10 repelling beads joined by 15 springs

Classical beads a to j move in a plane. Each of the springs ab, af, ag, aj, bc, cd, ci, de, di, ef, fg, fj, gh, gj, hi has the energy r²/2, and each of the 45 pairs of beads adds 1/r, r being their distance. Springs can cross. Enclose the lowest energy E₀.

Bounds are rounded outwards (lower ones down, upper ones up), the best c down, and energies in other dimensions up. Unless stated otherwise, gaps come from the printed bounds.

For any w > 0, 1/r ≥ m(w) − wr²/2 with m = (3/2)w^(1/3), and equality at w = 1/r³. Giving each pair a weight w leaves Σ m(w) plus a quadratic form in the positions, with the matrix Ω = L − L(w), where L is the springs' graph Laplacian and L(w) that of the weights. So Ω ⪰ 0 proves E₀ ≥ Σ m(w).

Equal weights. The degrees are 4, 2, 3, 3, 2, 4, 4, 2, 3, 3, and det(λ − L) = λ(λ³ − 8λ² + 18λ − 10)(λ³ − 11λ² + 36λ − 31)². Its lowest nonzero root, 0.8299, must cover the eigenvalue 10w of L(w), so w = 0.08299 and E₀ ≥ 29.44.

Paths. There are 15, 18, 12 pairs at graph distances D = 1, 2, 3. Try w = c/D³. By Cauchy–Schwarz a pair's r² is at most D times the sum of r² along a shortest path, so it loads each spring there by c/D², shared equally among such paths. The loads, divided by c, are
ab ef gh: 1 + 4/4 + 4/9 = 2.4444
bc de hi: 1 + 3/4 + 4/9 = 2.1944
af ag cd ci di fg: 1 + 2/4 + (3/2)/9 = 1.6667
aj fj gj: 1 + 1/4 + 1/9 = 1.3611
Loads up to 1 keep Ω ⪰ 0, so c ≈ 0.4091. The unrounded c gives m ≈ 1.1135, 0.5568, 0.3712 and E₀ ≥ 31.17. Testing Ω directly allows c = 0.5471, for 34.35.

Free weights. E is convex in the Gram matrix of the beads, so its minimum in 9 dimensions is easy to find, and its unrounded distances give the best w, here rounded down.
pairs | D | r | w | m | r in 2D
ab ef gh | 1 | 1.470 | 0.314 | 1.0195 | 1.31–1.56
af ag fg | 1 | 1.159 | 0.642 | 1.2940 | 0.88–1.56
aj fj gj | 1 | 1.098 | 0.755 | 1.3659 | 1.07–1.13
bc de hi | 1 | 1.385 | 0.376 | 1.0826 | 1.35–1.51
cd ci di | 1 | 1.195 | 0.585 | 1.2545 | 0.95–1.70
ac df gi | 2 | 2.408 | 0.0716 | 0.6229 | 2.64–2.66
ae ah bf bg eg fh | 2 | 2.250 | 0.0877 | 0.6664 | 1.86–2.73
bd bi ce ch dh ei | 2 | 2.216 | 0.0918 | 0.6767 | 1.26–2.79
bj ej hj | 2 | 2.565 | 0.0592 | 0.5846 | 2.44–2.61
ad ai cf cg dg fi | 3 | 2.680 | 0.0519 | 0.5595 | 2.39–3.16
be bh eh | 3 | 2.505 | 0.0636 | 0.5987 | 1.65–3.21
cj dj ij | 3 | 3.350 | 0.0266 | 0.4478 | 3.48–3.80
Ω has the diagonal 1.296, 0.765, 1.068, 1.068, 0.765, 1.296, 1.296, 0.765, 1.068, 0.478, and exact elimination finds only the positive pivots 1.30, 0.402, 0.209, 0.746, 0.250, 0.02, 0.913, 0.008, 0.001. So E₀ ≥ 36.22. Weights of 14 digits (<0.01 s) give 36.24, and with the best of 150 descents in 2D,
36.24 ≤ E₀ ≤ 37.91.

Relative to the upper bound, the gap is 22% with equal weights, 18% with paths, 9.4% with the best c and 4.4% with free weights. The relaxed optimum spans 3 dimensions (numerically), with Σx² = 12.6, 4.52, 4.52 along its principal axes. The trial has Σx² = 15.1, 7.83. Of the gap, from unrounded values, 4.5% is the quadratic form Ω, and the tangents lose 95.5%, led by the rows of bd (27.8%), af (18.9%) and cd (18.2%). The best energies found in 1D (46.30) and in 3D (36.25) obey the same bound.